Exactly solvable pieces for the mixed-spin (1, 1/2) Heisenberg model on a planar tiling (4³; 4⁴; 4⁵), J = (1/2, 1/2, 1)

Spins 1 (A and C sites) and 1/2 (B sites) sit on an infinite planar tiling with the polygons (4³; 4⁴; 4⁵) around its vertices. Its 2D cell has five sites (A1, A2, B, C1, C2), and B(1,0) is B shifted by (1,0) cells. Each cell's ten bonds form three symmetry classes:
class 1, J₁ = 1/2: A1–B, A1–B(1,0), A2–B(0,1), A2–B(1,1) (making one-dimensional strands)
class 2, J₂ = 1/2: A1–C2, A1–C2(−1,0), A2–C1, A2–C1(1,0) (making chains)
class 3, J₃ = 1: A1–C1, A2–C2 (making dimers)
H = Σ J Sᵢ·Sⱼ counts each bond once, with ħ = 1. Bound the ground-state energy per site, e.

Decimal bounds are rounded outwards (lower ones down, upper ones up). Gaps and percentages come from the printed numbers.

Let cₖ be the mean of ⟨S·S⟩ over class k. The classes have 4/5, 4/5 and 2/5 bonds per site, so e = (2/5)c₁ + (2/5)c₂ + (2/5)c₃. An operator inequality on a small piece, averaged over its symmetry copies, constrains c₁, c₂ and c₃ in any state. Minimizing e under such constraints gives a lower bound. A piece's sites are numbered as listed, and a sum of spins shares its letter with its quantum number.

Single bonds allow −1 ≤ c₁ ≤ 1/2 for spins 1/2 and 1 and −2 ≤ c₂, c₃ ≤ 1 for spins 1 and 1, so e ≥ −2, with the optimum c = (−1, −2, −2).

Stars.
(a) On the three-arm star {A1, B, B(1,0), C1}, K = S₂+S₃+S₄ and T = S₁+K give S₁·K = (1/2)T(T+1) − (1/2)K(K+1) − 1, with minimum −3 at (K, T) = (2, 1) (next −2 at (1, 0), then −1 at (1, 1) and (2, 2)). Its bonds 1–2, 1–3 (class 1) and 1–4 (class 3) give 2c₁ + c₃ ≥ −3, which the last optimum's −4 violates.
(b) On the three-arm star {A1, C1, C2, C2(−1,0)}, K = S₂+S₃+S₄ and T = S₁+K give S₁·K = (1/2)T(T+1) − (1/2)K(K+1) − 1, with minimum −4 at (K, T) = (3, 2) (next −3 at (2, 1), then −2 at (1, 0)). Its bonds 1–3, 1–4 (class 2) and 1–2 (class 3) give 2c₂ + c₃ ≥ −4, which the last optimum's −6 violates.
By (a) and (b), e = (1/5)(2c₁ + c₃) + (1/5)(2c₂ + c₃) ≥ −3/5 − 4/5 = −7/5, now at c = (−1/2, −1, −2).

Complete multipartite pieces.
(c) On the square {A1, A2, C1, C2} (opposite corners first), K = S₁+S₂, L = S₃+S₄ and T = K+L give K·L = (1/2)T(T+1) − (1/2)L(L+1) − (1/2)K(K+1), with minimum −6 at (K, L, T) = (2, 2, 0) (next −5 at (2, 2, 1)). Its bonds 1–4, 2–3 (class 2) and 1–3, 2–4 (class 3) give 2c₂ + 2c₃ ≥ −6, which the last optimum's −6 just meets.
They gain nothing, as c = (−1/2, −1, −2) still satisfies all 3 inequalities kept for these pieces. The others are 2c₁ + 2c₂ ≥ −9/2, from equal weights on the square {B(1,0), C2, A1, A1(1,0)} (opposite corners first); and 4c₁ ≥ −3, from equal weights on the square {B, B(1,0), A1, A2(0,−1)} (opposite corners first).

Trial states give upper bounds.
Put B, C1 and C2 down and A1 and A2 up in every cell. Then 4 of 4, 4 of 4 and 2 of 2 bonds are antiparallel, so c = (−1/2, −1, −1) and e ≤ −1.
On each antiparallel bond, with i up and j down, now apply exp(−2iθ SˣᵢSʸⱼ), and write s = sin θ, u = cos θ. These gates commute, and a partner of spin S shortens a site's mean spin by u^(2S). Summing 2S over a site's partners gives m = 8 (A1, A2, B) and 6 (C1, C2). With g = uᵐ⁻¹, a gated bond's ⟨S·S⟩ is multiplied by gᵢgⱼ + s(gᵢ + gⱼ):
  c₁ = −(1/2)u¹⁴ − su⁷
  c₂ = −u¹² − su⁵ − su⁷
  c₃ = −u¹² − su⁵ − su⁷
At s = 0.15, c ≈ (−0.5649, −1.1526, −1.1526) and e ≤ −1.1480.

Each row keeps the pieces above it, except in the last column. Gaps run from the exact fractions above to the −1.1480 of the gated state, relative to its magnitude.
pieces added | inequalities kept for these pieces (the strongest for each left side) | e ≥ | gap | e ≥ from these and single bonds
single bonds | 6 | −2.0000 | 74% | −2.0000
stars | 13 | −1.4000 | 22% | −1.4000
complete multipartite pieces | 3 | −1.4000 | 22% | −1.5000
The last column also rests on:
  for complete multipartite pieces, e = (1/5)(2c₂ + 2c₃) + (1/10)(4c₁) ≥ −6/5 − 3/10 = −3/2
Of the inequalities kept in all rows together, eleven aren't printed above, as no bound in the table needs them.

So −1.4000 ≤ e ≤ −1.1480. The gated state leaves slack 0.7176 in (a) and 0.5422 in (b). Multiplied by 1/5 and 1/5, that is 57% and 43% of the gap of 0.2520. With e ≤ −1.1480, single bonds and the lettered inequalities force c₁ ≤ 0.130; c₂ ≤ −0.370; c₃ ≤ 0.130.

Varying J₁ alone also uses:
  4c₁ ≥ −5/2, from equal weights on the four-arm star {B, A1, A1(−1,0), A2(0,−1), A2(−1,−1)}
  2c₁ + c₂ + c₃ ≥ −4, from equal weights on the four-arm star {A1, B, B(1,0), C1, C2}
The bound is then a broken line:
J₁ | optimal c | e ≥
0 to 1 | (−1/2, −1, −2) | −6/5 − (2/5)J₁
1 to 2 | (−5/8, −1, −7/4) | −11/10 − (1/2)J₁